Casimir bounds for Ni₈Cr₄ as a 12-site fragment of the triangular lattice

Sites 1, 6, 7, 12 are Cr³⁺ (s = 3/2); sites 2, 3, 4, 5, 8, 9, 10, 11 are Ni²⁺ (s = 1). H = Σ J Sᵢ·Sⱼ over 19 bonds (model values, cm⁻¹):
J = 20 on 1–2, 1–3, 4–6, 5–6, 5–7, 6–8, 7–8, 7–9, 10–12, 11–12
J = 12 on 6–7
J = −8 on 2–3, 2–4, 3–4, 4–5, 8–9, 9–10, 9–11, 10–11
Bound E₀, the lowest of its 1,679,616 energies, by splitting H into solvable pieces.

Bounds are rounded outwards (lower ones down, upper ones up). Gaps, the slack and its shares come from the printed numbers.

If H is a sum of pieces, E₀ is at least the sum of their lowest eigenvalues. S(A) sums the spins on the sites A, so S(A)² = Σ s(s+1) + 2Σ Sᵢ·Sⱼ. Two such spins of sizes a and b, coupled to c (written a ⊗ b → c), have S(A)·S(B) = [c(c+1) − a(a+1) − b(b+1)]/2. Images are under the 8 symmetries generated by (10 11), (2 3) and (1 12)(2 10)(3 11)(4 9)(5 8)(6 7).

Minimizing each bond, E₀ ≥ −10×20×1×(3/2 + 1) − 8×8×1×1 − 12×(3/2)×(3/2 + 1) = −609. That would need S₆·S(4,5,7,8) = −3×2.5 − 3.75 = −11.25, below its minimum −8.25.

A star is a site with some of its neighbours. A linear program shares the couplings among stars:
  6 S₆·S(4,5,7,8) ≥ −6×(3/2)×(9/2 + 1) = −49.5; likewise S₇·S(5,6,8,9)
  14 S₆·S(4,5,8) ≥ −14×(3/2)×(3 + 1) = −84; likewise S₇·S(5,8,9)
  20 S₁·S(2,3) ≥ −20×(3/2)×(2 + 1) = −90; likewise S₁₂·S(10,11)
  −8 S₂·S₃ ≥ −8×1×1 = −8; likewise S₁₀·S₁₁
  −8 S₂·S₄ ≥ −8×1×1 = −8; likewise S₃·S₄, S₉·S₁₀ and S₉·S₁₁
  −8 S₄·S₅ ≥ −8×1×1 = −8; likewise S₈·S₉
Pairs in several pieces get their full J: 14 + 6 = 20 on 4–6, 5–6, 5–7; 2×6 = 12 on 6–7 (and pairs equivalent by symmetry). So E₀ ≥ −2×49.5 − 2×84 − 2×90 − 2×8 − 4×8 − 2×8 = −511. No weights do better: ⟨Sᵢ·Sⱼ⟩ = −2.25 on 1–2, 1–3, 6–7, 10–12, 11–12; 1 on 2–3, 2–4, 3–4, 4–5, 8–9, 9–10, 9–11, 10–11; −2.5 on 4–6, 7–9; −1.5 on 5–6, 7–8; −2 on 5–7, 6–8 obeys all such inequalities at this energy. But it makes S(5,6,7)² = 9.5 + 2×(−1.5 − 2 − 2.25) = −2, below its minimum 0.

Adding triangles:
  14 S₆·S(4,5,8) ≥ −14×(3/2)×(3 + 1) = −84; likewise S₇·S(5,8,9)
  20 S₁·S(2,3) ≥ −20×(3/2)×(2 + 1) = −90; likewise S₁₂·S(10,11)
  3 S(5,6,7)² ≥ 0; likewise S(6,7,8)²
  −8 S₂·S₃ ≥ −8×1×1 = −8; likewise S₁₀·S₁₁
  −8 S₂·S₄ ≥ −8×1×1 = −8; likewise S₃·S₄, S₉·S₁₀ and S₉·S₁₁
  −8 S₄·S₅ ≥ −8×1×1 = −8; likewise S₈·S₉
  6 S₄·S₆ ≥ −6×1×(3/2 + 1) = −15; likewise S₇·S₉
Pairs in several pieces get their full J: 14 + 6 = 20 on 4–6, 5–6, 5–7; 2×6 = 12 on 6–7 (and pairs equivalent by symmetry). Subtract the squares' s(s+1) terms, 12×3.75 + 6×2 = 57. So E₀ ≥ −2×84 − 2×90 − 2×8 − 4×8 − 2×8 − 2×15 − 57 = −499. Bicliques such as S(1,4)·S(2,3) gain nothing.

S(A)², S(B)² and S(A)·S(B) commute, so mixed pieces are solvable too, bonded or not:
  12 S(6,7)·S(4,5,8,9) + 6 S(6,7)² + 4.5 S(4,5,8,9)² is least at 3 ⊗ 4 → 1: 12×(−15) + 6×12 + 4.5×20 = −18
  −4.5 S₄·S(5,7,8,9) + 1.5 S(5,7,8,9)² is least at 1 ⊗ 3/2 → 5/2: −4.5×1.5 + 1.5×3.75 = −1.125 [2 images]
  −7.5 S₄·S(5,7,8) + 2.5 S(5,7,8)² is least at 1 ⊗ 3/2 → 5/2: −7.5×1.5 + 2.5×3.75 = −1.875 [2 images]
  10 S(1,2,3)² ≥ 10×(1/2)×(3/2) = 7.5; likewise S(10,11,12)²
  −28 S₂·S₃ ≥ −28×1×1 = −28; likewise S₁₀·S₁₁
  −8 S₂·S₄ ≥ −8×1×1 = −8; likewise S₃·S₄, S₉·S₁₀ and S₉·S₁₁
  −8 S₄·S₅ ≥ −8×1×1 = −8; likewise S₈·S₉
  5 S₄·S₆ ≥ −5×1×(3/2 + 1) = −12.5; likewise S₇·S₉
  −25 S₅·S₈ ≥ −25×1×1 = −25
Pairs in several pieces get their full J: 20 − 28 = −8 on 2–3; 9 + 3 − 4.5 − 7.5 − 8 = −8 on 4–5; 12 + 5 + 3 = 20 on 4–6, 5–6, 5–7; 12 − 4.5 − 7.5 = 0 on 4–7; 9 + 3 − 4.5 − 7.5 = 0 on 4–8; 9 − 2×4.5 = 0 on 4–9; 9 + 2×5 + 2×3 − 25 = 0 on 5–8 (and pairs equivalent by symmetry). Subtract the squares' s(s+1) terms, 40×3.75 + 77×2 = 304. So E₀ ≥ −18 − 2×1.125 − 2×1.875 + 2×7.5 − 2×28 − 4×8 − 2×8 − 2×12.5 − 25 − 304 = −467.

Any state's mean energy bounds E₀ from above. A collinear state with 2, 3, 4, 5, 8, 9, 10, 11 down frustrates 6–7 and gives −10×30 − 8×8 + 27 = −337. In a coupled state Sᵢ acts as gᵢS(A) (projection theorem), with g = 1 at first. Joining A to B adds the energy K times the product S(A)·S(B), where K = Σ J gᵢgⱼ over the bonds between them:
  Align S(2,3) to 2: g = 1/2, inner bonds −8×1 = −8.
  Align S(4,5,8) to 3: g = 1/3, inner bonds −8×1 = −8.
  Align S(10,11) to 2: g = 1/2, inner bonds −8×1 = −8.
  S(4,5,8) with S₆, 3 ⊗ 3/2 → 3/2: product (3.75 − 12 − 3.75)/2 = −6, K = 3×20×(1/3) = 20, energy −120; g scales by (12 − 6)/3.75 = 8/5 and −3/5.
  S₁ with S(2,3), 3/2 ⊗ 2 → 1/2: product (0.75 − 3.75 − 6)/2 = −4.5, K = 2×20×(1/2) = 20, energy −90; g scales by (3.75 − 4.5)/0.75 = −1 and 2.
  S(4,5,6,8) with S₉, 3/2 ⊗ 1 → 5/2: product (8.75 − 3.75 − 2)/2 = 1.5, K = −8×(8/15) = −64/15, energy −6.4; g scales by (3.75 + 1.5)/8.75 = 3/5 and 2/5.
  S(4,5,6,8,9) with S₇, 5/2 ⊗ 3/2 → 1: product (2 − 8.75 − 3.75)/2 = −5.25, K = 2×20×(8/25) + 12×(−9/25) + 20×(2/5) = 16.48, energy −86.52; g scales by (8.75 − 5.25)/2 = 7/4 and −3/4.
  S(1,2,3) with S(4…9), 1/2 ⊗ 1 → 3/2: product (3.75 − 0.75 − 2)/2 = 0.5, K = −2×8×(14/25) = −8.96, energy −4.48; g scales by (0.75 + 0.5)/3.75 = 1/3 and 2/3.
  S(10,11) with S₁₂, 2 ⊗ 3/2 → 1/2: product (0.75 − 6 − 3.75)/2 = −4.5, K = 2×20×(1/2) = 20, energy −90; g scales by (6 − 4.5)/0.75 = 2 and −1.
  S(1…9) with S(10,11,12), 3/2 ⊗ 1/2 → 2: product (6 − 3.75 − 0.75)/2 = 0.75, K = −2×8×(7/15) = −112/15, energy −5.6.
So E₀ ≤ −3×8 − 120 − 2×90 − 6.4 − 86.52 − 4.48 − 5.6 = −427, with S = 2.

method | certified E₀ | relative gap to −440.32
19 bonds | ≥ −609.00 | 38%
+ 70 stars | ≥ −511.00 | 16%
+ 8 triangles | ≥ −499.00 | 13%
+ 5 bicliques | ≥ −499.00 | 13%
18 pieces as above | ≥ −467.00 | 6.1%
best mixed pieces found on pairs, ≤ 6 connected sites, stars or bicliques (0.1 s) | ≥ −461.81 | 4.9%
SDP, ⟨O†O⟩ ≥ 0 for O linear in the spins (26 moments, <0.1 s) | ≥ −630.73 | 43%
SDP, O quadratic (654 moments, 0.5 s) | ≥ −442.48 | 0.49%
collinear | ≤ −337.00 | 23%
coupled | ≤ −427.00 | 3.0%
matrix-product state (80 multiplets kept, S = 2, 1 s) | ≤ −440.32 | 0

Uncertified ⟨Sᵢ·Sⱼ⟩, averaged over images, in the matrix-product state (coupled state in brackets): −2.22 (−2.25) on 1–2, 1.00 (1.00) on 2–3, 0.69 (0.32) on 2–4, 0.91 (0.90) on 4–5, −2.13 (−2.05) on 4–6, −1.89 (−1.84) on 5–6, −1.76 (−1.84) on 5–7, 1.73 (1.89) on 6–7. The last split's slack, −440.32 + 467 = 26.68, divides among its pieces by how far their means in that state (from unrounded correlations) exceed their minima:
piece | mean | minimum | share with images
−8 S₂·S₄ | −5.5 | −8 | 37%
−7.5 S₄·S(5,7,8) + 2.5 S(5,7,8)² | 0.43 | −1.875 | 17%
5 S₄·S₆ | −10.65 | −12.5 | 14%
12 S(6,7)·S(4,5,8,9) + 6 S(6,7)² + 4.5 S(4,5,8,9)² | −14.4 | −18 | 13%
10 S(1,2,3)² | 8.76 | 7.5 | 9%
−8 S₄·S₅ | −7.25 | −8 | 6%
−4.5 S₄·S(5,7,8,9) + 1.5 S(5,7,8,9)² | −0.78 | −1.125 | 3%
−25 S₅·S₈ | −24.91 | −25 | <0.5%
−28 S₂·S₃ | −28 | −28 | 0%
Rounding makes the shares total 99%.